Matching powers in a factorization for a five-term power-law potential in three dimensions

(a) A particle in three dimensions has H = −∇² + V with V = 4r⁴ + 12r³ + 21r² + 10r − 6/r (ħ²/2m = 1). E₀ is its lowest energy. Choose the factorization so as to cancel as much of V as possible. Does it give E₀ exactly?
(b) A particle in three dimensions has H = −∇² + V with V = 4r⁴ + 12r³ + 21r² + 6r − 12/r (ħ²/2m = 1). E₀ is its lowest energy with angular momentum ℓ = 1. The rest is as in (a).
(c) A particle in three dimensions has H = −∇² + V with V = 4r⁴ + 12r³ + 21r² + 2r − 18/r (ħ²/2m = 1). E₀ is its lowest energy with angular momentum ℓ = 2. The rest is as in (a).

Bounds are rounded outwards (lower ones down, upper ones up). Percentages come from the rounded numbers as printed.

(a) The ground state has no node, so work among radial states. Here ∇²ψ = ψ″ + 2ψ′/r, with weight r².

For real W(r), integrating ‖ψ′ + Wψ‖² by parts gives H = A†A + U, with A = d/dr + W and U = V + div W − W², where div W = W′ + 2W/r (it is enough to treat ψ that vanish near r = 0). As A†A ≥ 0, E₀ ≥ inf U, and a number lies under U if the difference can be written with no negative term. Take W = ar² + br + k, and cancel the coefficients in U of
  r⁴: 4 − a² = 0, take a = 2
  r³: 12 − 2ab = 12 − 4b = 0, so b = 3
  r²: −2ak − b² + 21 = 12 − 4k = 0, so k = 3

With W = 2r² + 3r + 3,
  div W = 8r + 9 + 6/r and W² = 4r⁴ + 12r³ + 21r² + 18r + 9
  U = 0
is constant. A annihilates χ = exp(−∫W), and χ = e^(−2r³/3 − 3r²/2 − 3r) has finite energy. So E₀ = 0 exactly.

For comparison: take ψ = (1 + 4r)φ with φ = e^(−6r), so that ψ′/φ = −24r − 2. Averaging over the normalized φ², ⟨rⁿ⁺¹⟩/⟨rⁿ⟩ = (n + 3)/12, so ⟨1/r⟩ = 6, ⟨r⟩ = 1/4, ⟨r²⟩ = 1/12, ⟨r³⟩ = 5/144, ⟨r⁴⟩ = 5/288, ⟨r⁵⟩ = 35/3456 and ⟨r⁶⟩ = 35/5184. Then
  norm = ⟨16r² + 8r + 1⟩ = 4/3 + 2 + 1 = 13/3
  kinetic = ⟨576r² + 96r + 4⟩ = 48 + 24 + 4 = 76
  potential = ⟨64r⁶ + 224r⁵ + 436r⁴ + 340r³ + 101r² − 86r − 48 − 6/r⟩ = 35/81 + 245/108 + 545/72 + 425/36 + 101/12 − 43/2 − 48 − 36 = −48605/648
and E₀ ≤ (76 − 48605/648)/(13/3) = 643/2808 < 0.23. That is too high by 1.2% of the kinetic energy (18.5).

(b) Writing ψ = rYf(r), with Y a spherical harmonic, makes f a radial function in 5 dimensions, with ∇²f = f″ + 4f′/r and weight r⁴.

For real W(r), integrating ‖f′ + Wf‖² by parts gives H = A†A + U, with A = d/dr + W and U = V + div W − W², where div W = W′ + 4W/r (it is enough to treat f that vanish near r = 0). Take W = ar² + br + k, and cancel the coefficients in U of
  r⁴: 4 − a² = 0, take a = 2
  r³: 12 − 2ab = 12 − 4b = 0, so b = 3
  r²: −2ak − b² + 21 = 12 − 4k = 0, so k = 3

With W = 2r² + 3r + 3,
  div W = 12r + 15 + 12/r and W² = 4r⁴ + 12r³ + 21r² + 18r + 9
  U = 6
is constant. A annihilates χ = exp(−∫W), and χ = e^(−2r³/3 − 3r²/2 − 3r) has finite energy. So E₀ = 6 exactly.

For comparison: take f = (1 + 14r)φ with φ = e^(−7r), so that f′/φ = 7 − 98r. Averaging over the normalized φ², ⟨rⁿ⁺¹⟩/⟨rⁿ⟩ = (n + 5)/14, so ⟨1/r⟩ = 7/2, ⟨r⟩ = 5/14, ⟨r²⟩ = 15/98, ⟨r³⟩ = 15/196, ⟨r⁴⟩ = 15/343, ⟨r⁵⟩ = 135/4802 and ⟨r⁶⟩ = 675/33614. Then
  norm = ⟨196r² + 28r + 1⟩ = 30 + 10 + 1 = 41
  kinetic = ⟨9604r² − 1372r + 49⟩ = 1470 − 490 + 49 = 1029
  potential = ⟨784r⁶ + 2464r⁵ + 4456r⁴ + 1776r³ + 189r² − 2346r − 336 − 12/r⟩ = 5400/343 + 23760/343 + 66840/343 + 6660/49 + 405/14 − 5865/7 − 336 − 42 = −528993/686
and E₀ ≤ (1029 − 528993/686)/41 < 6.2896. That is too high by 1.1% of the kinetic energy (25.2).

(c) Writing ψ = r²Yf(r), with Y a spherical harmonic, makes f a radial function in 7 dimensions, with ∇²f = f″ + 6f′/r and weight r⁶.

For real W(r), integrating ‖f′ + Wf‖² by parts gives H = A†A + U, with A = d/dr + W and U = V + div W − W², where div W = W′ + 6W/r (it is enough to treat f that vanish near r = 0). Take W = ar² + br + k, and cancel the coefficients in U of
  r⁴: 4 − a² = 0, take a = 2
  r³: 12 − 2ab = 12 − 4b = 0, so b = 3
  r²: −2ak − b² + 21 = 12 − 4k = 0, so k = 3

With W = 2r² + 3r + 3,
  div W = 16r + 21 + 18/r and W² = 4r⁴ + 12r³ + 21r² + 18r + 9
  U = 12
is constant. A annihilates χ = exp(−∫W), and χ = e^(−2r³/3 − 3r²/2 − 3r) has finite energy. So E₀ = 12 exactly.

For comparison: the state f = e^(−a²r²/2) has ⟨rⁿ⁺²⟩/⟨rⁿ⟩ = (n + 7)/(2a²) and ⟨r⟩ = 16/(5√π·a), and kinetic energy 7a²/2. So ⟨H⟩ = 7a²/2 + 63/a⁴ + 768/(5√π·a³) + 147/(2a²) + 32/(5√π·a) − 96a/(5√π), which has a minimum near a = 3.00, and a = 3 gives E₀ ≤ 63/2 + 7/9 + 256/(45√π) + 49/6 + 32/(15√π) − 288/(5√π) < 12.361. That is too high by 1.1% of the kinetic energy (32.0).